Density-matrix bounds for HCCAl as the orbital space grows

The model geometry is linear, with these bond lengths in Å: Al–C1 1.97; C1–C2 1.23; C2–H 1.08. H(M) is the Coulomb Hamiltonian of 10 electrons in the 5 highest filled orbitals of restricted Hartree–Fock/cc-pVDZ and the first M − 5 of their MP2 natural virtual orbitals, with 8 inner orbitals (6 a₁, 1 b₁, 1 b₂) kept full. This finite model is defined by its integrals in double precision, and its lower bounds say nothing about the continuum.

Orbitals (C2v labels; main atomic weights):
1 (a₁): σ(C2–H); C2 2p 41%, H 1s 31%
2 (a₁): σ(Al–C1); C1 2p 46%, Al 3s 23%, C1 2s 11%
3 (b₁), 4 (b₂): π(C1–C2); C 2p 97%
5 (a₁): σ on Al; Al 3s 62%, Al 3p 28%
6 (b₁), 7 (b₂): π*(C1–C2); C2 2p 51%, C1 2p 45%
8 (b₁), 9 (b₂): Al 3pπ
10 (a₁): σ*(Al–C1); Al 3p 45%, C1 2p 16%, Al 3s 10%
11 (a₁): σ*(C1–C2); C1 2s 22%, C2 2p 21%, C1 2p 16%, non-valence 25%

E(M) is its lowest singlet eigenvalue, in millihartree (mEh) from the Hartree–Fock determinant Φ, at −318.1650 hartree. How tight are the lower bounds at M = 7, 9, 10 and 11, and does a bound for one space hold in the next?

Energy bounds are rounded outwards (lower ones down, upper ones up), and the tabulated MP2, CCSD and CCSD(T) energies towards E. The gaps and percentages that follow come from the printed numbers.

⟨H⟩ is linear in the one- and two-electron density matrices (the moments), so its minimum under conditions that every state obeys is a lower bound, here certified in interval arithmetic. The minimizing moments are called the optimum. With annihilators a, occupations n = a†a and their total N, ⟨B†B⟩ ≥ 0 for any linear combination B of monomials aa (D), a†a† (Q) or a†a (G). For aaa (T1) or a†aa (T2), the three-electron terms cancel in ⟨B†B + BB†⟩ ≥ 0. The moments are spin-invariant, and obey the sum rules ⟨X(N − 10)⟩ = ⟨XS_z⟩ = 0 for X = 1 or a†a.

The MP2 occupations of orbitals 6 to 11 are 0.052, 0.052, 0.020, 0.020, 0.018, 0.012. Full CI gives the trial states Ψ, which are numerically exact.
M | determinants | totally symmetric singlet functions | distinct moments | E ≤
7 | C(7,5)² = 441 | 60 | 209 | −69.402
9 | C(9,5)² = 15,876 | 1,386 | 504 | −93.193
10 | C(10,5)² = 63,504 | 4,984 | 755 | −110.347
11 | C(11,5)² = 213,444 | 15,548 | 1,111 | −124.947

Lower bounds, each with its gap over the correlation energy −E(M) and its seconds:
M | DQ | DQG | DQG+T1 | DQG+T1+T2
7 | −244.8 (253%, 0.04) | −71.97 (3.7%, 0.09) | −71.363 (2.8%, 0.2) | −70.022 (0.89%, 0.7)
9 | −855 (817%, 0.1) | −107.56 (15%, 0.2) | −98.36 (5.5%, 0.5) | −94.101 (0.97%, 4.2)
10 | −1292 (1071%, 0.3) | −131.7 (19%, 0.4) | −120.26 (9.0%, 1.5) | −111.514 (1.1%, 12)
11 | −1518 (1115%, 0.9) | −151.9 (22%, 1.4) | −137.57 (10%, 3.5) | −126.140 (0.95%, 31)

At M = 7 (moments are uncertified), the DQG optimum violates T1, for example on orbitals 3, 4 [π(C1–C2)] and 6, 7 [π*(C1–C2)]. Take B₁ = a₆↑a₄↓a₄↑ and B₂ = a₇↓a₄↑a₃↑ (braces are anticommutators).
rounded mean of | Ψ | DQG
{B₁†, B₁} = n₄↑n₄↓n₆↑ + (1−n₄↑)(1−n₄↓)(1−n₆↑) = 1 − n₄↑ − n₄↓ − n₆↑ + n₄↑n₄↓ + n₄↑n₆↑ + n₄↓n₆↑ | 0.0354 | 0.0381
{B₂†, B₂} = n₃↑n₄↑n₇↓ + (1−n₃↑)(1−n₄↑)(1−n₇↓) | 0.0084 | 0.0070
{B₁†, B₂} = −[n₄↑ + (1−n₄↑)]a†₄↓a†₆↑a₇↓a₃↑ = −a†₄↓a†₆↑a₇↓a₃↑ | 0.0151 | 0.0170
In the last column the cross term's size exceeds the Cauchy–Schwarz limit √(0.0381×0.0070) = 0.0163. For B = B₁ − 2B₂, ⟨B†B + BB†⟩ = 0.0381 + 4×0.0070 − 4×0.0170 = −0.0019, against 0.0086 in Ψ. Alone, this 2×2 block gains next to nothing.

At M = 7, the DQG optimum violates T2, for example on orbitals 3, 4 [π(C1–C2)] and 6, 7 [π*(C1–C2)]. Take B₁ = a†₄↓a₇↑a₃↑ and B₂ = a†₇↓a₇↑a₆↑.
rounded mean of | Ψ | DQG
{B₁†, B₁} = n₃↑(1−n₄↓)n₇↑ + (1−n₃↑)n₄↓(1−n₇↑) = n₄↓ − n₃↑n₄↓ + n₃↑n₇↑ − n₄↓n₇↑ | 0.0338 | 0.0376
{B₂†, B₂} = n₆↑n₇↑(1−n₇↓) + (1−n₆↑)(1−n₇↑)n₇↓ | 0.0068 | 0.0062
{B₁†, B₂} = [n₇↑ + (1−n₇↑)]a†₃↑a†₇↓a₆↑a₄↓ = a†₃↑a†₇↓a₆↑a₄↓ | −0.0151 | −0.0170
In the last column the cross term's size exceeds the Cauchy–Schwarz limit √(0.0376×0.0062) = 0.0153. For B = B₁ + 2B₂, ⟨B†B + BB†⟩ = 0.0376 + 4×0.0062 − 4×0.0170 = −0.0056, against 0.0006 in Ψ. Alone, this 2×2 block gives E ≥ −71.83, closing 5.5% of the gap.

At M = 9, the DQG optimum violates T1, for example on orbitals 3, 4 [π(C1–C2)], 5 [σ on Al] and 8, 9 [Al 3pπ]. Take B₁ = a₅↑a₄↓a₃↑ and B₂ = a₉↓a₈↑a₅↑.
rounded mean of | Ψ | DQG
{B₁†, B₁} = n₃↑n₄↓n₅↑ + (1−n₃↑)(1−n₄↓)(1−n₅↑) = 1 − n₃↑ − n₄↓ − n₅↑ + n₃↑n₄↓ + n₃↑n₅↑ + n₄↓n₅↑ | 0.913 | 0.949
{B₂†, B₂} = n₅↑n₈↑n₉↓ + (1−n₅↑)(1−n₈↑)(1−n₉↓) | 0.002 | −0.002
{B₁†, B₂} = [n₅↑ + (1−n₅↑)]a†₃↑a†₄↓a₉↓a₈↑ = a†₃↑a†₄↓a₉↓a₈↑ | −0.010 | −0.065
The last column's −0.002 for B₂ is already impossible, and the cross term makes it worse. For B = B₁ + 9B₂, ⟨B†B + BB†⟩ = 0.949 − 81×0.002 − 18×0.065 = −0.383, against 0.895 in Ψ. Alone, this 2×2 block gives E ≥ −106.88, closing 4.7% of the gap.

At M = 9, the DQG optimum violates T2, for example on orbitals 3 [π(C1–C2)], 5 [σ on Al] and 8, 9 [Al 3pπ]. Take B₁ = a†₃↓a₈↓a₈↑, B₂ = a†₃↓a₉↓a₉↑ and B₃ = a†₃↓a₅↓a₅↑.
rounded mean of | Ψ | DQG
{B₁†, B₁} = (1−n₃↓)n₈↑n₈↓ + n₃↓(1−n₈↑)(1−n₈↓) = n₃↓ − n₃↓n₈↑ − n₃↓n₈↓ + n₈↑n₈↓ | 0.950 | 0.972
{B₂†, B₂} = (1−n₃↓)n₉↑n₉↓ + n₃↓(1−n₉↑)(1−n₉↓) | 0.950 | 0.965
{B₃†, B₃} = (1−n₃↓)n₅↑n₅↓ + n₃↓(1−n₅↑)(1−n₅↓) | 0.063 | 0.026
{B₁†, B₂} = [(1−n₃↓) + n₃↓]a†₈↑a†₈↓a₉↓a₉↑ = a†₈↑a†₈↓a₉↓a₉↑ | 0.019 | 0.021
{B₁†, B₃} = [(1−n₃↓) + n₃↓]a†₈↑a†₈↓a₅↓a₅↑ = a†₈↑a†₈↓a₅↓a₅↑ | −0.126 | −0.142
{B₂†, B₃} = [(1−n₃↓) + n₃↓]a†₉↑a†₉↓a₅↓a₅↑ = a†₉↑a†₉↓a₅↓a₅↑ | −0.126 | −0.142
For B = B₁ + B₂ + 6B₃, the last column gives ⟨B†B + BB†⟩ = 0.972 + 0.965 + 36×0.026 + 2×0.021 − 12×0.142 − 12×0.142 = −0.493, against 1.182 in Ψ. Alone, this 3×3 block gives E ≥ −107.46, closing 0.7% of the gap.

The best bounds enclose the fall in E at each step. The last two columns name the first trial state that lies below the smaller space's lower bound.
step | at least | at most | undercuts DQG | undercuts DQ
7 → 9 | −70.022 − (−93.193) = 23.171 | −69.402 − (−94.101) = 24.699 | M = 9 | none here
9 → 10 | −94.101 − (−110.347) = 16.246 | −93.193 − (−111.514) = 18.321 | M = 10 | none here
10 → 11 | −111.514 − (−124.947) = 13.433 | −110.347 − (−126.140) = 15.793 | none here | none here
So a bound does not carry over: the best one for M = 7, 9 or 10 is provably false in the next space.

Floating-point approximations, and the side of E(M) on which the bounds put them:
M | MP2 | CCSD | CCSD(T)
7 | −56.9 above | −68.52 above | −68.72 above
9 | −70.8 above | −92.04 above | −92.50 above
10 | −88.3 above | −108.56 above | −109.41 above
11 | −107.3 above | −122.8 above | −123.82 above
With all 38 virtual orbitals, MP2 gives −235.4.